(s + p)⊗t₁ᵤ pseudo-Jahn–Teller model: bounds on ⟨N⟩

A level |s⟩ (σz = −1) and three degenerate levels |i⟩ (σz = +1) are mixed by three degenerate vibrations aᵢ. Their number of quanta, N = Σaᵢ†aᵢ, has no cut-off, and in units of one quantum
H = N + 2.5σz + 0.6Σᵢ(|s⟩⟨i| + |i⟩⟨s|)(aᵢ + aᵢ†).
Enclose ⟨N⟩ in the lowest of the states that H connects to |s⟩ with no quanta.

Bounds are rounded outwards (lower ones down, upper ones up), and pivots are rounded down. Widths come from the printed numbers.

Rotations and reflections leave one state for each N: (Σaᵢ†²)ʲ on the starting state for N = 2j, and Σaᵢ†|i⟩⟨s| on that for N = 2j+1. Raising an |s⟩ state gives Σaᵢaᵢ† = N + 3 as the squared norm, and lowering it gives N. In this chain d(n) = ⟨n|H|n⟩ and β(n) = ⟨n−1|H|n⟩², counting sites from 0.
d(2j) = 2j − 2.5, β(2j) = 0.36(2j).
d(2j+1) = (2j+1) + 2.5 = 2j + 3.5, β(2j+1) = 0.36(2j+3).
Thus d = −2.5, 3.5, −0.5, 5.5, 1.5, 7.5, 3.5, 9.5, … and β = 0, 1.08, 0.72, 1.8, 1.44, 2.52, 2.16, 3.24, ….

The lowest state is a trial state for H + εN, whose lowest level therefore obeys E(ε) ≤ E(0) + ε⟨N⟩. So E(0) is needed from above, and E(±ε) from below. The state ψ = (100, −18, 8, −1) has Σψ² = 10389 and Σdψ² = −25000 + 1134 − 32 + 5.5 = −23892.5, and the links subtract 2(1800√1.08 + 144√0.72 + 8√1.8) ≥ 4007, so ⟨H⟩ ≤ (−23892.5 − 4007)/10389 ≤ −2.6854. Its own value of N, (324 + 128 + 3)/10389 ≈ 0.0438, is no bound.

For ε = 0.05, d(2j) = 2.1j − 2.5 and d(2j+1) = 2.1j + 3.55. For any weight q > 0, a link can lower the energy by at most qψ(n)² + (β/q)ψ(n−1)², by a completed square. So H ≥ diag R, with R(n) = d(n) − q(n) − β(n+1)/q(n+1) and q(0) = 0. The weights q(2j) = 0.8(2j) and q(2j+1) = 0.8(2j+3) give
R(2j) = 2.1j − 2.5 − 0.8(2j) − 0.45 = 0.5j − 2.95,
R(2j+1) = 2.1j + 3.55 − 0.8(2j+3) − 0.45 = 0.5j + 0.7.
Beyond site 3, R(n) ≥ R(4) = −1.95 ≥ x = −2.6837, so there the pivots of H − x, eliminated inwards by p(n) = d(n) − x − β(n+1)/p(n+1), are at least q(n). From q(4) = 3.2, rounding down:
p(3): 8.3337 − 1.44/3.2 → 7.8837
p(2): 2.2837 − 1.8/7.8837 → 2.0553
p(1): 6.2337 − 0.72/2.0553 → 5.8833
p(0): 0.1837 − 1.08/5.8833 → 0.0001
All are positive, so E(0.05) ≥ −2.6837.

For ε = −0.05, d(2j) = 1.9j − 2.5 and d(2j+1) = 1.9j + 3.45. The same q gives R(2j) = 0.3j − 2.95 and R(2j+1) = 0.3j + 0.6. Beyond site 3, R(n) ≥ R(4) = −2.35 ≥ x = −2.688, and from q(4) = 3.2:
p(3): 8.038 − 1.44/3.2 → 7.588
p(2): 2.088 − 1.8/7.588 → 1.8507
p(1): 6.138 − 0.72/1.8507 → 5.7489
p(0): 0.188 − 1.08/5.7489 → 0.0001
So E(−0.05) ≥ −2.688.

Hence ⟨N⟩ ≥ (−2.6837 + 2.6854)/0.05 = 0.034 and ⟨N⟩ ≤ (−2.6854 + 2.688)/0.05 = 0.052. With more digits in the energies, and ⟨N⟩ ≈ 0.0429 as the scale:
last site kept | ε | lower | upper | width/⟨N⟩
1 | ±0.1 | −0.11 | 0.76 | 20
1 | ±0.01 | −1.30 | 1.37 | 62
1 | ±0.001 | −13.3 | 13.4 | 622
3 | ±0.1 | 0.0401 | 0.0461 | 0.14
3 | ±0.01 | 0.035 | 0.051 | 0.37
3 | ±0.001 | −0.04 | 0.12 | 3.7
7 | ±0.1 | 0.0408 | 0.0454 | 0.11
7 | ±0.01 | 0.04267 | 0.04313 | 0.011
7 | ±0.001 | 0.042871 | 0.042918 | 0.0011

The curvature −E″(0) ≈ 0.045 adds about 0.045|ε| to the width at small ε, while errors in the energies are divided by |ε|. From the row with last site 7 and ε = ±0.001, 0.042871 ≤ ⟨N⟩ ≤ 0.042918.